The octupole polarizability of Hulthén's screened hydrogen atom (screening 3/2), in three dimensions

One particle moves in the 3D continuum with H = −½∇² + V and V = −(3/2)/(exp(3r/2) − 1). The positive function ψ = [exp(−r/4) − exp(−7r/4)]/r solves Hψ = Eψ with E = −1/32, and so is the ground state. For W = r³ P₃(cos θ), bound α = 2⟨Wψ|(H − E)⁻¹|Wψ⟩/⟨ψ|ψ⟩ from both sides, using only averages in ψ. Bounds are rounded outwards. Widths are taken from the printed bounds; other table entries, intermediate steps and diagnostics use unrounded values.

As an exception, percentages come from the printed numbers.

The density ψ² has ⟨r⁴⟩ = 2862963/4802, ⟨r⁵⟩ ≈ 5970.47, ⟨r⁶⟩ ≈ 71671.3, ⟨r⁷⟩ ≈ 1.00349×10⁶ and ⟨r⁸⟩ ≈ 1.60562×10⁷. With u = rψ′/ψ, ⟨u²r⁴⟩ ≈ 8053.65, ⟨u²r⁵⟩ ≈ 104500 and ⟨u²r⁶⟩ ≈ 1.57684×10⁶, and by parts ⟨2urᵏ⟩ = −(k + 3)⟨rᵏ⟩. The angular factor Y = P₃(cos θ) has mean square 1/7, and −r²∇²Y = 12Y.

For a trial response Fψ, the energy above E is ½⟨|∇F|²⟩, so Hylleraas's principle reads α ≥ ⟨4FW − |∇F|²⟩. With F = f(r)Y this is (1/7)⟨4fr³ − f′² − 12f²/r²⟩. The best multiple of r³ gives Kirkwood's α ≥ (1/7)×143340²/(8588889/686) ≈ 234400. Adding r⁴ gives the matrix [12520.2, 143291; 143291, 2.00680×10⁶] and source v = (143343, 2.00698×10⁶), so f = 0.01681 r³ + 0.9989 r⁴ and α ≥ (1/7)×(2.00716×10⁶) ≈ 286730.

From above, take any flow J that carries the induced charge, −∇·(ψ²J) = 2ψ²W. Then ⟨4FW − |∇F|²⟩ = ⟨|J|² − |J − ∇F|²⟩, so α ≤ ⟨|J|²⟩ (Thomson's principle), with no need for a gap. For J = aY r̂ + br∇Y, any a(r) fixes 12b = 2r⁴ + ra′ + (2 + 2u)a, and α ≤ (1/7)⟨a² + 12b²⟩. A purely angular flow gives α ≤ (1/21)⟨r⁸⟩ ≈ 764600. For a = cr², the bound is (1/84)[6.42248×10⁷ − 2×716713c + Bc²], with B = 4×8053.65 − 28×(2862963/4802) ≈ 15520.9. At c ≈ 46.18 it is α ≤ 370600. Two terms have B = [15520.9, 179183; 179183, 2.50877×10⁶] and the source 5v, so a = −0.001644 r² + 4.000 r³ and α ≤ 286740.

With n terms on each side (powers 3, 4, 5, 6, … in f, and one lower in a):
n | ms | α ≥ | α ≤ | width/α
1 | 1 | 234000 | 371000 | 48%
2 | 3 | 286737.34 | 286737.94 | 0.00021%
3 | 5 | 286737.43 | 286737.94 | 0.00018%
4 | 11 | 286737.52 | 286737.94 | 0.00015%
6 | 21 | 286737.67 | 286737.92 | 8.7×10⁻⁵%
8 | 38 | 286737.77 | 286737.90 | 4.5×10⁻⁵%
12 | 86 | 286737.829 | 286737.851 | 7.7×10⁻⁶%

Before rounding, the width is exactly ⟨|J − ∇F|²⟩. Kirkwood's value, 234445, is 18% too low. Read backwards with the last row, Unsöld's α ≤ 2⟨W²⟩/Δ limits the gap Δ from E to this channel's spectrum to at most 0.07142, which says less than the continuum's threshold, 1/32 above E.